Weighted cluster bounds for the t–J model on the hexagonal close-packed lattice at n = 2/3

Spin-½ electrons move on an infinite three-dimensional lattice with sites A and B in each cell, and the operators c are projected so that no site is doubly occupied. Each cell's bonds, with the far end's cell offset in brackets, are of two types:
  α: A–B, B–A(1,0,0), B–A(0,1,0), B–A(0,0,1), B–A(1,0,1), B–A(0,1,1)
  β: A–A(1,0,0), B–B(1,0,0), A–A(0,1,0), B–B(0,1,0), A–A(1,−1,0), B–B(1,−1,0)
Each site has twelve bonds.

  H = Σ_bonds [−t T_ij + J(S_i·S_j − (1/4) n_i n_j)],

with T_ij = Σ_σ (c†_iσ c_jσ + h.c.), n_i = n_i↑ + n_i↓ and S_i the spin at i. Here t = 1 and J = 0.2. There are n = 2/3 electrons per site, or 4/3 per cell, and e is the ground-state energy per site. How well do clusters of 2 to 10 sites bound e from below?

Bounds are rounded outwards (lower ones down, upper ones up), and a tiny safety margin can shift even round values. Unless stated otherwise, gaps and percentages come from the printed numbers.

Single bonds. Sharing each site's terms equally among its bonds writes H − μ Σ n_i, with μ = 9.6, as a sum of two-site operators h.
  α, 6 per cell: h = −T_12 + 0.2 S_1·S_2 − 0.05 n_1 n_2 − 0.8(n_1 + n_2). With N = 0 to 2 electrons the lowest levels are 0, −1.8 and −1.8.
  β, 6 per cell: the same h as α.
A cell has ⟨Σ n_i⟩ = 4/3, so e ≥ [6 × (−1.8) + 6 × (−1.8) + 9.6 × 4/3]/2 = −4.4000.

Upper bounds come from trial states. Uncorrelated sites, filled at random, have energy −2/15. A Fermi sea with one fixed spin direction on each site (a net spin of 0.33 per site) gives e ≤ −1.0508. Separate rods holding 5/9 of the bonds, in matrix-product states of bond dimension 120, give e ≤ −1.2054. A gap is the distance from a lower bound to −1.2054, relative to the energy −2/15 + 1.2054 ≈ 1.0721 gained over the uncorrelated sites.

Anderson's clusters. Averaging a ground state over the lattice's symmetries keeps its energy and gives equivalent terms equal means. All sites are equivalent. So if a cluster operator h has the same total coefficient, for each type of term, as one cell of H − μ Σ n_i, then 2e − (4/3)μ = ⟨h⟩, which is at least the lowest level λ of h over all sectors of particle number and Sᶻ. Each bound has its own best μ, and a cluster's means refer to a mixture of the lowest states of h with the right density. The table gives the lower bound on e when each total is shared equally, and when the shares are optimized. Sites are named by position, so B100 is site B of cell (1,0,0).
row | sites | shape | bonds | largest sector | equal weights | optimized | gap | seconds
(a) | A000 B000 A010 | triangle | 2α 1β | 6 | −4.4645 | −4.4001 | 298% | <0.1
(b) | A000 B000 A010 A100 | complete graph | 3α 3β | 12 | −3.0001 | −3.0001 | 167% | <0.1
(c) | B000 A001 B001 A011 A101 | seven triangles | 6α 3β | 30 | −3.0506 | −2.7783 | 147% | <0.1
(d) | B000 A010 B010 A100 B100 A110 | eight triangles | 6α 6β | 90 | −2.4195 | −2.4195 | 113% | <0.1
(e) | A011 B100 A101 B101 A111 A201 | eight triangles | 6α 5β | 90 | −2.8524 | −2.5085 | 122% | 0.2
(f) | A000 B000 A010 B010 A100 B100 A110 | eleven triangles | 7α 8β | 210 | −2.5273 | −2.3641 | 108% | 0.6
(g) | A021 B110 A111 B111 A121 A201 A211 | nine triangles | 6α 7β | 210 | −2.7109 | −2.4376 | 115% | 0.4
(h) | A000 B000 A010 B010 A100 B100 A110 B110 | 14 triangles | 8α 10β | 560 | −2.5110 | −2.3367 | 106% | 0.6
(i) | A010 B010 A020 A100 B100 A110 B110 A200 | 13 triangles | 7α 10β | 560 | −2.7197 | −2.4192 | 113% | 2
(j) | B000 B001 B010 A011 B011 B100 A101 B101 A111 | 15 triangles | 12α 9β | 1680 | −2.4044 | −2.3546 | 107% | 1
(k) | A011 B011 B100 A101 B101 A111 B111 A201 A211 | 15 triangles | 10α 10β | 1680 | −2.5565 | −2.3121 | 103% | 4
(l) | B000 A001 B001 B010 A011 B011 B100 A101 B101 A111 | 20 triangles | 14α 11β | 4200 | −2.4008 | −2.2554 | 98% | 5
(m) | B010 A011 B011 A021 B100 A101 B101 B110 A111 A201 | 20 triangles | 13α 11β | 4200 | −2.5169 | −2.2511 | 98% | 14
With equal weights (c), (f), (g), (h), (i), (k) and (m) each lose to some smaller cluster. Optimized, (f) with 7 sites beats every equal-weight row. At equal size, optimized (k) beats (j) and (m) beats (l) despite having fewer bonds.

Number the sites as listed, from 1. Row (c) has bonds α 12 14 15 23 34 35, β 24 25 45. Its optimized weights, at μ = 6.68, round to
  h = −6(T_12 + T_14 + T_15 + T_23 + T_34 + T_35)/6 − 6(T_24 + T_25 + T_45)/3 + 1.2(S_1·S_2 + S_1·S_4 + S_1·S_5 + S_2·S_3 + S_3·S_4 + S_3·S_5)/6 + 1.2(S_2·S_4 + S_2·S_5 + S_4·S_5)/3 − 0.3(n_1 n_2 + n_1 n_4 + n_1 n_5 + n_2 n_3 + n_3 n_4 + n_3 n_5)/6 − 0.3(n_2 n_4 + n_2 n_5 + n_4 n_5)/3 − 2.36(n_1 + n_3)/2 − 11(n_2 + n_4 + n_5)/3.
With 0, 1, 2, … electrons the lowest levels are about 0.00, −8.49, −13.68, −14.464, −14.463, −14.460. The proved minimum gives e ≥ [−14.4637 + 6.68 × 4/3]/2 ≥ −2.7786. A separate certificate, not shown, has less rounded coefficients, and its own minimum over all particle numbers gives −2.7783.

Row (e) has bonds α 23 25 26 34 45 46, β 13 15 35 36 56. Its optimized weights, at μ = 3.48, round to
  h = −4.81(T_23 + T_25 + T_34 + T_45)/4 − 1.19(T_26 + T_46)/2 − 2.76(T_13 + T_15)/2 − 0.51 T_35 − 2.73(T_36 + T_56)/2 + 1.34(S_2·S_3 + S_2·S_5 + S_3·S_4 + S_4·S_5)/4 − 0.14(S_2·S_6 + S_4·S_6)/2 + 0.75(S_1·S_3 + S_1·S_5)/2 − 0.61 S_3·S_5 + 1.06(S_3·S_6 + S_5·S_6)/2 − 0.54(n_2 n_3 + n_2 n_5 + n_3 n_4 + n_4 n_5)/4 + 0.24(n_2 n_6 + n_4 n_6)/2 − 1.02(n_1 n_3 + n_1 n_5)/2 + 1.45 n_3 n_5 − 0.73(n_3 n_6 + n_5 n_6)/2 + 0.41 n_1 − 1.13(n_2 + n_4)/2 − 5.21(n_3 + n_5)/2 − 1.03 n_6.
The levels are about 0.00, −5.92, −9.57, −9.658, −9.658, −9.654, −8.94. The proved minimum gives e ≥ [−9.6585 + 3.48 × 4/3]/2 ≥ −2.5093. A separate certificate with less rounded coefficients gives −2.5085.

Row (h) has bonds α 12 23 25 34 47 56 67 78, β 13 15 24 26 35 37 46 48 57 68. In its certificate, at μ = 3.1, h is the sum over rows of the coefficient times the average of the operators.
operators | equal share | mean at equal shares (uncertified) | optimized coefficient, rounded
T_ij on α bonds, total −6:
  T_12, T_78 | 1/4 | 0.59 | −0.51
  T_23, T_25, T_47, T_67 | 1/2 | 0.44 | −3.57
  T_34, T_56 | 1/4 | 0.43 | −1.92
T_ij on β bonds, total −6:
  T_13, T_15, T_48, T_68 | 2/5 | 0.41 | −0.66
  T_24, T_26, T_37, T_57 | 2/5 | 0.22 | −3.44
  T_35, T_46 | 1/5 | 0.12 | −1.9
S_i·S_j on α bonds, total 1.2:
  S_1·S_2, S_7·S_8 | 1/4 | −0.22 | 0.22
  S_2·S_3, S_2·S_5, S_4·S_7, S_6·S_7 | 1/2 | −0.12 | 0.41
  S_3·S_4, S_5·S_6 | 1/4 | −0.15 | 0.57
n_i n_j on α bonds, total −0.3:
  n_1 n_2, n_7 n_8 | 1/4 | 0.34 | −0.25
  n_2 n_3, n_2 n_5, n_4 n_7, n_6 n_7 | 1/2 | 0.39 | 0.24
  n_3 n_4, n_5 n_6 | 1/4 | 0.44 | −0.29
S_i·S_j on β bonds, total 1.2:
  S_1·S_3, S_1·S_5, S_4·S_8, S_6·S_8 | 2/5 | −0.11 | 0.47
  S_2·S_4, S_2·S_6, S_3·S_7, S_5·S_7 | 2/5 | −0.03 | 0.48
  S_3·S_5, S_4·S_6 | 1/5 | −0.03 | 0.25
n_i n_j on β bonds, total −0.3:
  n_1 n_3, n_1 n_5, n_4 n_8, n_6 n_8 | 2/5 | 0.43 | −0.03
  n_2 n_4, n_2 n_6, n_3 n_7, n_5 n_7 | 2/5 | 0.40 | −0.31
  n_3 n_5, n_4 n_6 | 1/5 | 0.47 | 0.04
n_i, total −6.2:
  n_1, n_8 | 1/4 | 0.67 | −0.21
  n_2, n_7 | 1/4 | 0.61 | −2.19
  n_3, n_4, n_5, n_6 | 1/2 | 0.69 | −3.8
The levels are about 0.00, −4.63, −8.00, −8.46, −8.806, −8.807, −8.809, −8.75, −7.45. The proved minimum gives e ≥ [−8.8089 + 3.1 × 4/3]/2 ≥ −2.3378. A separate certificate with less rounded coefficients gives −2.3367. Equal weights let ⟨T_13⟩ exceed ⟨T_35⟩ by 0.29, and the optimum brings both to about 0.27.

Reweighting (h) gains 0.1743, or 13% of its gap at equal weights. By the unrounded bounds of separate runs, reweighting only T_ij gives 49% of that gain, only S_i·S_j gives 21%, only n_i n_j gives 8% and only n_i gives 3%. Reweighting all but T_ij gives 42%, all but S_i·S_j gives 98%, all but n_i n_j gives over 99% and all but n_i gives 95%.

The gap 1.1313 of (h) splits among the terms of H by the difference of their uncertified means:
term | coefficient per site | mean in the bound | in the best trial state | part of the gap
T_ij on α bonds | −3 | 0.42594 | 0.18717 | 0.7163
T_ij on β bonds | −3 | 0.27277 | 0.15508 | 0.3531
S_i·S_j on α bonds | 0.6 | −0.14251 | −0.04175 | 0.0605
Three smaller terms, not listed, make up 0.0014.

Result: −2.2511 ≤ e ≤ −1.2054, a gap of 98%. The lower bound comes from row (m), by a separate certificate that is not shown. The best mean-field energy found, −1.0508, is too high by 0.1546 to 1.2003.